Building the Kantorovich potential of five electrons on 10 sites of a kagome lattice

A finite lattice model has five electrons, at most one per site. Along two unit vectors at 60°, the sites are A (2,0), B (2,1), C (2,2), D (0,3), E (1,3), F (2,3), G (3,3), H (2,4), J (1,5), K (2,5):

   A
    B
     C
  D E F G
       H
      J K

The screened pair energy 200 exp(−r/5)/r is rounded to w = 164, 82, 67, 45, 37, 29, 27, 22, 17, 15 at squared distances r² = 1, 3, 4, 7, 9, 12, 13, 16, 21, 25. The mean occupations are ρ = A 0.3, B 0.55, C 0.45, D 0.4, E 0.45, F 0.25, G 0.65, H 0.75, J 0.95, K 0.25. A plan is a mixture of configurations (lists of occupied sites) with these means, and V is the least mean repulsion of any plan. No quantum state with these occupations has less.

The pair energies are
    B   C  D   E   F   G   H   J   K
A 164  67 45  45  37  27  22  17  15
B     164 67  82  67  45  37  27  22
C         82 164 164  82  67  45  37
D            164  67  37  45  45  29
E                164  67  82  67  45
F                    164 164  82  67
G                        164  67  82
H                            164 164
J                                164

Given any potential u on the sites, call a configuration's repulsion minus its sum of u its net energy. If c is the lowest of the 252 net energies, averaging gives V ≥ c + Σ u_i ρ_i. Start from the potential of ρ less the one unit of charge nearest the site (its own first), rounded: u = A 122, B 218, C 323, D 200, E 329, F 424, G 305, H 415, J 308, K 291. The lowest is BDFHK, with c = 729 − 218 − 200 − 424 − 415 − 291 = −819, so V ≥ −819 + 1510.75 = 691.75.

If every lowest configuration has at most k electrons in a set S, but ρ(S) > k, raising u on S by δ gains δ(ρ(S) − k), until a fuller configuration ties. Each step scans many sets for an S with a large gain. It lists the configurations that are lowest, then one that ties with them soonest and its present net energy. A site written twice counts double, and is raised by 2δ.
1. S = ACGJ has ρ = 2.35 but gets none from BDFHK. BDFJK has 1 there, at 637 − 218 − 200 − 424 − 308 − 291 = −804, so δ = 15. Now u = (137, 218, 338, 200, 329, 424, 320, 415, 323, 291), c = −819, V ≥ 727.
2. S = CEGH has ρ = 2.3 but gets at most 1 from BDFHK, BDFJK. ACGHJ has 3 there, at 722 − 137 − 338 − 320 − 415 − 323 = −811, so δ = 8/2 = 4. Now u = (137, 218, 342, 200, 333, 424, 324, 419, 323, 291), c = −823, V ≥ 732.2.
3. S = DEGH has ρ = 2.25 but gets 2 from ACGHJ, BDFHK. BEGHJ has 3 there, at 802 − 218 − 333 − 324 − 419 − 323 = −815, so δ = 8. Now u = (137, 218, 342, 208, 341, 424, 332, 427, 323, 291), c = −839, V ≥ 734.2.
4. S = CEF has ρ = 1.15 but gets 1 from ACGHJ, BDFHK, BEGHJ. ACEHJ has 2 there, at 740 − 137 − 342 − 341 − 427 − 323 = −830, so δ = 9. Now u = (137, 218, 351, 208, 350, 433, 332, 427, 323, 291), c = −848, V ≥ 735.55.
5. S = CDEFGJK has ρ = 3.4 but gets 3 from ACEHJ, ACEHK, ACGHJ, BDFHK, BEGHJ. BDFGJ has 4 there, at 668 − 218 − 208 − 433 − 332 − 323 = −846, so δ = 2. Now u = (137, 218, 353, 210, 352, 435, 334, 427, 325, 293), c = −854, V ≥ 736.35.
6. S = CDEFGHJK has ρ = 4.15 but gets 4 from ACEHJ, ACEHK, ACGHJ, BDFGJ, BDFHK, BEGHJ, BEGJK. CDGHJ has 5 there, at 798 − 353 − 210 − 334 − 427 − 325 = −851, so δ = 3. Now u = (137, 218, 356, 213, 355, 438, 337, 430, 328, 296), c = −866, V ≥ 736.8.
7. S = FHJJK has ρ = 3.15 but gets at most 3 from ACEHJ, ACEHK, ACGHJ, BDFGJ, BDFHK, BEGHJ, BEGJK, CDGHJ. BDFHJ has 4 there, at 765 − 218 − 213 − 438 − 430 − 328 = −862, so δ = 4. Now u = (137, 218, 356, 213, 355, 442, 337, 434, 336, 300), c = −878, V ≥ 737.4.

The lowest configurations can now be mixed into ρ, and such a plan attains the bound:
probability | configuration | repulsion | sum of u
0.2 | BEGJK | 82 + 45 + 27 + 22 + 67 + 67 + 45 + 67 + 82 + 164 = 668 | 1546
0.15 | ACEHJ | 67 + 45 + 22 + 17 + 164 + 67 + 45 + 82 + 67 + 164 = 740 | 1618
0.15 | ACGHJ | 67 + 27 + 22 + 17 + 82 + 67 + 45 + 164 + 67 + 164 = 722 | 1600
0.15 | BDFHJ | 67 + 67 + 37 + 27 + 67 + 45 + 45 + 164 + 82 + 164 = 765 | 1643
0.15 | CDGHJ | 82 + 82 + 67 + 45 + 37 + 45 + 45 + 164 + 67 + 164 = 798 | 1676
0.1 | BEGHJ | 82 + 45 + 37 + 27 + 67 + 82 + 67 + 164 + 67 + 164 = 802 | 1680
0.05 | BDFGJ | 67 + 67 + 45 + 27 + 67 + 37 + 45 + 164 + 82 + 67 = 668 | 1546
0.05 | BDFHK | 67 + 67 + 37 + 22 + 67 + 45 + 29 + 164 + 67 + 164 = 729 | 1607
Hence V = 0.2·668 + 0.15·740 + 0.15·722 + 0.15·765 + 0.15·798 + 0.1·802 + 0.05·668 + 0.05·729 = 737.4, which is 179.91 below the mean field, Σ_{i<j} w_ij ρ_i ρ_j ≈ 917.31. Relative to that 179.91, the gap was 25% initially, 2.9% after step 2, 1.0% after step 4 and 0.33% after step 6.